Magnetization curves of an Ising model on the Shastry–Sutherland lattice, with J₁, J₂ and J₃

The infinite Shastry–Sutherland lattice has sites (1,−2), (−2,−1), (2,1), (−1,2), repeated with periods (6,0) and (0,6), with metric R² = x² + y². Each site has a spin σ = ±1, and H = Σ J σᵢσⱼ, counting each pair once, with couplings labelled by symmetry class.

class | R² | example | pairs per site
1 | 8 | (4,−1) to (2,1) | 1/2
2 | 10 | (2,1) to (−1,2) | 2
3 | 20 | (−2,−1) to (2,1) | 1

Bound the least energy per site E₀ at each magnetization M from 0 to 1, for (J₁, J₂, J₃) = (4, 3, 2), (3, 2, 3), (20, 11, −7), (−4, 2, 1) and (6, 5, −6).

With spatial averages M = ⟨σ⟩ and C = ⟨σᵢσⱼ⟩, the energy per site is E = (1/2)J₁C₁ + 2J₂C₂ + J₃C₃. An inequality that holds in every state of a small cluster can be averaged over all the cluster's symmetry images. That makes it a linear constraint on these moments in any configuration, periodic or not. Below, a, b, c, … are the values on a cluster's sites, in order, and brackets give the classes of their pairs. Coexisting domains of two structures attain the chord between their points (M, E). Kanamori's method proves a chord to be E₀ by writing E minus the chord as a sum of nonnegative terms.

For (4, 3, 2), E = 2C₁ + 6C₂ + 2C₃. A search of periodic cells suggests these structures, with moments (M, C₁, C₂, C₃):
I: σ = −1 only where y ≡ 1 mod 3 (4-site cell); (0, −1, 0, −1); E = −4
II: σ = −1 only where y ≡ 1, 5 mod 9 (12-site cell); (1/3, −1/3, −1/3, 1/3); E = −2
III: σ = −1 only where x + y ≡ 2 mod 3 (4-site cell); (1/2, 0, 0, 0); E = 0
IV: σ = +1 everywhere; (1, 1, 1, 1); E = 10

On the pair a (4,−1), b (2,1) [in class 1], L₁ = ⟨(1−a)(1−b)⟩ = 1 − 2M + C₁ ≥ 0.
On the triangle a (2,1), b (−1,2), c (1,4) [bc in class 1; ab, ac in 2], ⟨(a+b+c)²⟩ = 3 + 2C₁ + 4C₂ ≥ 1, as the sum is odd, so L₂ = 1 + C₁ + 2C₂ ≥ 0.
On the square a (1,−2), b (−2,−1), c (2,1), d (−1,2) [ab, ac, bd, cd in 2; ad, bc in 3], ⟨(a+b+c+d−1)²⟩ = 5 − 8M + 8C₂ + 4C₃ ≥ 1, so L₃ = 1 − 2M + 2C₂ + C₃ ≥ 0.
Chord I–II is exact, as E − (6M − 4) = L₁ + L₂ + 2L₃ ≥ 0.
On (2,1), (−1,2) [in class 2], L₄ = ⟨(1−a)(1−b)⟩ = 1 − 2M + C₂ ≥ 0.
Chord II–III is exact, as E − (12M − 6) = 2L₁ + 2L₃ + 2L₄ ≥ 0.
On (−2,−1), (2,1) [in class 3], L₅ = ⟨(1−a)(1−b)⟩ = 1 − 2M + C₃ ≥ 0.
Chord III–IV is exact, as E − (20M − 10) = 2L₁ + 6L₄ + 2L₅ ≥ 0.

So in a field, with energy E − hM, M = 0 for 0 < h < 6, M = 1/3 for 6 < h < 12, M = 1/2 for 12 < h < 20 and M = 1 for h > 20. A linear program at fixed M also bounds E₀, starting from the range that the one-site moment leaves each term alone (Fréchet's inequalities). The table gives its bound at the M of I, II and III as larger clusters are admitted, and the worst gap there, relative to the 4 by which I beats a random arrangement with the same M, which has E = 0.

M | 0 | 1/3 | 1/2 | gap
each term alone (Fréchet) | −10 | −10/3 | 0 | 150%
plus L on ≤ 3 sites | −6 | −10/3 | 0 | 50%
plus L on ≤ 4 sites | −4 | −2 | 0 | 0

For (3, 2, 3), E = (3/2)C₁ + 4C₂ + 3C₃. The candidates are:
I: M = 0, E = −9/2
III: M = 1/2, E = 0
IV: M = 1, E = 17/2

Chord I–III is exact, as E − (9M − 9/2) = (3/2)L₁ + 2L₃ + L₅ ≥ 0.
Chord III–IV is exact, as E − (17M − 17/2) = (3/2)L₁ + 4L₄ + 3L₅ ≥ 0.
So M = 0 for 0 < h < 9, M = 1/2 for 9 < h < 17 and M = 1 for h > 17. At M = 0 the linear program's bound, with Fréchet's inequalities always kept, drops from −9/2 to −11/2 without L₃. No other single L matters there.

For (20, 11, −7), E = 10C₁ + 22C₂ − 7C₃. The candidates are:
V: σ = −1 only where x ≡ 0 mod 2 (4-site cell); (0, 1, −1, 1); E = −19
II: M = 1/3, E = −13
VI: σ = −1 only where x − y ≡ 1, 11 mod 12 (8-site cell); (1/2, 0, 0, 1); E = −7
IV: M = 1, E = 25

On a (1,−2), b (−4,1), c (2,1), d (−1,2), e (1,4) [de in 1; ac, bd, cd, ce in 2; ad in 3; ab, be in a further class 5, with R² = 34; ae, bc in a further class 6, with R² = 36], ⟨(b+c+2d+e−a−1)²⟩ = 9 − 8M + 4C₁ + 8C₂ − 4C₃ ≥ 1, so L₆ = 2 − 2M + C₁ + 2C₂ − C₃ ≥ 0.
Chord V–II is exact, as E − (18M − 19) = 3L₂ + 2L₄ + 7L₆ ≥ 0.
Chord II–VI is exact, as E − (36M − 25) = 3L₁ + 8L₄ + 7L₆ ≥ 0.
Chord VI–IV is exact, as E − (64M − 39) = 10L₁ + 22L₄ + 7(1 − C₃) ≥ 0.
So M = 0 for 0 < h < 18, M = 1/3 for 18 < h < 36, M = 1/2 for 36 < h < 64 and M = 1 for h > 64. At M = 0 the linear program's bound drops from −19 to −21 without L₂. No other single L matters there.

For (−4, 2, 1), E = −2C₁ + 4C₂ + C₃. The candidates are:
V: M = 0, E = −5
VII: σ = −1 only where x + y ≡ 1, 5 mod 12 (8-site cell); (1/2, 1, 0, 0); E = −2
IV: M = 1, E = 3

Chord V–VII is exact, as E − (6M − 5) = L₃ + 2L₄ + 2(1 − C₁) ≥ 0.
Chord VII–IV is exact, as E − (10M − 7) = 4L₄ + L₅ + 2(1 − C₁) ≥ 0.
So M = 0 for 0 < h < 6, M = 1/2 for 6 < h < 10 and M = 1 for h > 10. At M = 0 the linear program's bound drops from −5 to −7 without L₃. No other single L matters there.

For (6, 5, −6), E = 3C₁ + 10C₂ − 6C₃. The candidates are:
V: M = 0, E = −13
VI: M = 1/2, E = −6
IV: M = 1, E = 7

Chord V–VI is exact, as E − (14M − 13) = 4L₄ + 3L₆ + 3(1 − C₃) ≥ 0.
Chord VI–IV is exact, as E − (26M − 19) = 3L₁ + 10L₄ + 6(1 − C₃) ≥ 0.
So M = 0 for 0 < h < 14, M = 1/2 for 14 < h < 26 and M = 1 for h > 26.

The searches whose results were kept took under 0.01 s, with candidate clusters and inequalities already listed.